Extended Bose–Hubbard model on the triangular tube at fixed chemical potential: moment bootstrap

Each site of the infinite triangular tube (three legs, joined by a triangle of rungs at every step) holds any number of bosons, n = b†b. A site has 2 leg bonds and 2 rung bonds.
H = −Σ_leg (b_i†b_j + h.c.) − 3 Σ_rung (b_i†b_j + h.c.) + ¼ Σ_leg n_i n_j + ¾ Σ_rung n_i n_j + 3 Σ n_i(n_i − 1) − (17/2) Σ n_i.
Bound e, the lowest energy per site over all particle numbers.

Bounds and proved ranges are rounded outwards (lower ends down, upper ends up). Gaps come from the rounded bounds.

For a first lower bound, dropping (b_i − b_j)†(b_i − b_j) ≥ 0 and n_i n_j ≥ 0 from every bond leaves 3n(n − 1) − (33/2)n on each site. For n = 0, 1, 2, … this convex function starts 0, −33/2, −27, −63/2, −30, −45/2, so e ≥ −63/2.

Trial states give the upper bounds −19.237 from a mean-field product with ⟨n⟩ = 2.26 and |⟨b⟩| = 1.45; −19.696 from a product of clusters of 3 sites; −19.710, −19.820, −19.835 and −19.837 from matrix-product states of bond dimension 2, 4, 8 and 12.

The bootstrap works with the moments of a large periodic lattice's ground state, which stays a ground state when averaged over the space group, complex conjugation and the global phase. Let 1 be a neighbour of site 0 across a leg bond and 2 be a neighbour across a rung bond, and average over the choices. Then
e = −(17/2)⟨n⟩ + 3⟨b†²b²⟩ − 2⟨b₀†b₁⟩ − 6⟨b₀†b₂⟩ + ¼⟨n₀n₁⟩ + ¾⟨n₀n₂⟩.
Minimizing this under constraints that the ground state obeys gives a lower bound. For any operators O, the matrix ⟨O†O′⟩ is positive (positivity), and ⟨[H, O]⟩ = 0 (stationarity). As no O can lower the energy, the matrix G(O, O′) = ½⟨O†[H, O′] + O′†[H, O]⟩ is positive too (stability). For example,
G(b, b) = (17/2)⟨n⟩ − 6⟨b†²b²⟩ + 2⟨b₀†b₁⟩ + 6⟨b₀†b₂⟩ − ½⟨n₀n₁⟩ − (3/2)⟨n₀n₂⟩
G(b†, b†) = −17/2 + (11/2)⟨n⟩ + 6⟨b†²b²⟩ − 2⟨b₀†b₁⟩ − 6⟨b₀†b₂⟩ + ½⟨n₀n₁⟩ + (3/2)⟨n₀n₂⟩
G(n, n) = 2⟨b₀†b₁⟩ + 6⟨b₀†b₂⟩
G(b², b²) = 11⟨b†²b²⟩ − 12⟨b†³b³⟩ + 4⟨b₀†²b₀b₁⟩ + 12⟨b₀†²b₀b₂⟩ − ⟨b₀†²b₁†b₀²b₁⟩ − 3⟨b₀†²b₂†b₀²b₂⟩
G(b†b², b†b²) = (5/2)⟨b†²b²⟩ − (19/2)⟨b†³b³⟩ − 6⟨b†⁴b⁴⟩ + 4⟨b₀†²b₀b₁⟩ + 12⟨b₀†²b₀b₂⟩ − ½⟨b₀†²b₁†b₀²b₁⟩ − (3/2)⟨b₀†²b₂†b₀²b₂⟩ + 2⟨b₀†³b₀²b₁⟩ + 6⟨b₀†³b₀²b₂⟩ − ½⟨b₀†³b₁†b₀³b₁⟩ − (3/2)⟨b₀†³b₂†b₀³b₂⟩
G(b†², b†²) = −22 + 36⟨n⟩ + 61⟨b†²b²⟩ + 12⟨b†³b³⟩ − 8⟨b₀†b₁⟩ − 24⟨b₀†b₂⟩ + 4⟨n₀n₁⟩ + 12⟨n₀n₂⟩ − 4⟨b₀†²b₀b₁⟩ − 12⟨b₀†²b₀b₂⟩ + ⟨b₀†²b₁†b₀²b₁⟩ + 3⟨b₀†²b₂†b₀²b₂⟩
G(b, b†b²) = (5/2)⟨b†²b²⟩ − 6⟨b†³b³⟩ + 2⟨b₀†²b₀b₁⟩ + 6⟨b₀†²b₀b₂⟩ − ½⟨b₀†²b₁†b₀²b₁⟩ − (3/2)⟨b₀†²b₂†b₀²b₂⟩

The first rung is positivity for the operators 1, b₀², b₀³, and b, b† and n on site 0 and its 4 neighbours. Later rungs add stationarity and stability, which grow with the moments in use, and these groups of operators with their adjoints (not counting any that the first rung has):
hops (8 operators): b_i†b_j, n_j on bonds at site 0
far (48 operators): b within five steps
two-step (24 operators): b_i†b_k for two-step paths that contain site 0, other than the hops
cubics (42 operators): b_i, n_i b_i, n_i b_j, b_i†b_j² on the hops' bonds
pairs (17 operators): b_i², b_i b_j there
quartics (25 operators): b_i†²b_i², b_i†²b_i b_j, n_i n_j there
integers: ⟨O†(n₀ − m)(n₀ − m − 1)O′⟩ is positive, for m = 0…3 and O of degree 2 or less
Each dual certificate is checked in interval arithmetic. Its residual is controlled by a priori bounds ⟨b†ᵏbᵏ⟩ ≤ 3.8, 11, 26, 57, … for k = 1, 2, …, which follow from G(bᵏ, bᵏ) ≥ 0.

Each row keeps the earlier constraints. Where there was a choice, the first column shows the gap that each candidate would leave, and the best was taken. Gaps to −19.837 are relative to the size of the best trial state's hopping energy, which is 17.3.
gap if added | added | moments | largest matrix | e ≥ | gap | seconds (other candidates excluded)
– | first rung | 11 | 6 | −23.766 | 23% | 0.02
– | stationarity and stability | 27 | 6 | −23.766 | 23% | 0.03
hops 3.7%, far 23%, two-step 5.5%, cubics 6.6%, pairs 23%, quartics 23%, integers 19% | hops | 107 | 14 | −20.478 | 3.7% | 0.07
far 3.6%, two-step 2.2%, cubics 2.5%, pairs 2.9%, quartics 2.3%, integers 3.7% | two-step | 143 | 38 | −20.214 | 2.2% | 0.09
far 2.1%, cubics 1.6%, pairs 1.5%, quartics 1.2%, integers 2.2% | quartics | 303 | 63 | −20.046 | 1.2% | 0.2
far 1.1%, cubics 1.0%, pairs 1.2%, integers 1.2% | cubics | 656 | 63 | −20.010 | 1.0% | 1
far 0.58%, pairs 1.0%, integers 0.99% | far | 1414 | 63 | −19.937 | 0.58% | 6
pairs 0.58%, integers 0.57% | integers | 1428 | 63 | −19.936 | 0.57% | 8
– | pairs | 1428 | 63 | −19.936 | 0.57% | 6
The last rung has 108 stationarity equations. Its gap is 1.4% without stability, 1.1% without cubics, 0.99% without far, 0.95% without two-step, 0.88% without quartics, 0.84% without hops, 0.60% without stationarity, 0.58% without integers and still 0.57% without pairs.

Some optimal moments of the first and last rungs follow. They are uncertified, and quantities at an optimum use their unrounded values. Extremizing a moment on the last rung, with the energy held below the best trial state's, proves a range for it. A dash marks a first-rung moment that isn't in e, or a range that wasn't calculated.
moment | first rung | last rung | proved range
⟨n⟩ | 2.44 | 2.29 | 2.22 to 2.35
⟨b†²b²⟩ | 3.50 | 3.93 | 3.69 to 4.19
⟨b₀†b₁⟩ | 2.44 | 2.07 | 1.93 to 2.15
⟨b₀†b₂⟩ | 2.438 | 2.192 | –
⟨n₀n₁⟩ | 5.941 | 5.125 | –
⟨b†³b³⟩ | – | 4.905 | –
At the last optimum, G(b, b†b²)² ≤ G(b, b) G(b†b², b†b²) reads 2.09² ≤ 3.15 × 17.5. The density is strictly between 2 and 3, which excludes a Mott insulator of integer filling. Maximizing e under the same constraints, with no trial state, gives e ≤ −11.953. In all, −19.936 ≤ e ≤ −19.837. Fitted to the last rung's moments, the operator A ≈ b₀ + 0.24n₀b₀ − 0.069 Σ_leg b_j − 0.52 Σ_rung b_j + 0.005n₀ Σ_leg b_j + 0.011n₀ Σ_rung b_j + 0.039 Σ_leg n_j b_j − 0.14 Σ_rung n_j b_j has ⟨A†A⟩ = 0.00081 before rounding, against 2.3 for its first term alone, so its square is a nearly tight constraint.

With stationarity, stability, hops, two-step and quartics added, at other chemical potentials:
coefficient of Σ n | e ≥ | trial state's e | ⟨n⟩
−11/2 | −13.75 | −13.55 | 1.70 to 2.01
−7 | −16.76 | −16.55 | 1.90 to 2.21
−10 | −23.63 | −23.40 | 2.29 to 2.59
−23/2 | −27.50 | −27.26 | 2.48 to 2.79